The best order of 4 unequal inverse-square repellers on a ring

4 classical particles move on a circle of radius 1: 1 of kind A (charge q = 4), 2 of kind B (charge q = 6) and 1 of kind C (charge q = 9). A pair at chord distance r adds qq′/r². Find the order in the ground state, and enclose its energy E₀.

Bounds, including the cost of other orders, are rounded outwards (lower ones down, upper ones up) after allowing for numerical error, which can move even a round value, and the closest rival's energy is rounded down and its slack up. Percentages come from the printed bounds.

Clusters first. Each pair is best off diametrically opposite, which gives AB 2 × 6, AC 1 × 9, BB 1 × 9, BC 2 × 13.5. So E₀ ≥ 57. The sum of a triple's three such pair energies has the minimum (certified as below) ABB 27.825 (×1), ABC 37.337 (×2), BBC 47.725 (×1). Each pair lies in 2 triples, and dividing the total by 2 gives E₀ ≥ 75.11.

In a fixed cyclic order a pair's angle θ stays between 0 and 2π, and with r = 2 sin(θ/2) its energy has a second derivative of at least (1/8)qq′. Under shifts δ with Σqδ = 0, the pairs' Taylor terms ½ × (1/8)qq′(δ − δ′)² add up to (25/16)Σqδ², as Σq = 25. So trial angles with net torques G (per radian) bound their whole order by E ≥ E_trial − Σ (4/25)G²/q. Take ABBC at 0, 80, 170, 270 degrees. For each later particle, a row gives the distance, the pair energy and the torque on that particle, each calculated from the angles.
A₁ | 1.286, 14.522, 17.306 | 1.992, 6.046, 0.529 | 1.414, 18, −18
B₂ | 1.414, 18, 18 | 1.992, 13.603, −1.19
B₃ | 1.532, 23.005, 19.304
particle | G | slack
A₁ | 0.165 | 0.0011
B₂ | 0.496 | 0.0066
B₃ | −0.775 | 0.016
C₄ | 0.114 | 0.00023
The rows' pair energies sum to 38.568 + 31.603 + 23.005. The minimum for ABBC is therefore in [93.152, 93.177].

trial for ABBC | lower | upper | gap/E₀
equal spacing | 88.4 | 94.6 | 6.7%
equilibrium rounded to 5° | 93.152 | 93.177 | 0.027%
equilibrium rounded to 1° | 93.160 | 93.175 | 0.016%
equilibrium rounded to 0.1° | 93.171535 | 93.171601 | 7.1×10⁻⁵%
Measured from the final upper bound, the cluster bounds leave 39% and 19%.

The closest rival, ABCB, taken at 0, 80, 180, 280, has the torques 0, −0.361, 0, 0.361, so it can't go below its energy less its slack, 93.333 − 0.007 = 93.326. Certifying all 2 orders (up to rotation and reflection) at their equilibria, in interval arithmetic, took under 0.01 s.
rank | order | spacings, each to the nearest degree | E, at least
1 | ABBC | 80, 89, 100, 90 | 93.171583
2 | ABCB | 80, 100, 100, 80 | 93.331
The first equilibrium's energy is at most 93.171584. So 93.171583 ≤ E₀ ≤ 93.171584, and the ground state is ABBC. Any inequivalent order costs at least 0.15 more, about 0.16% of E₀.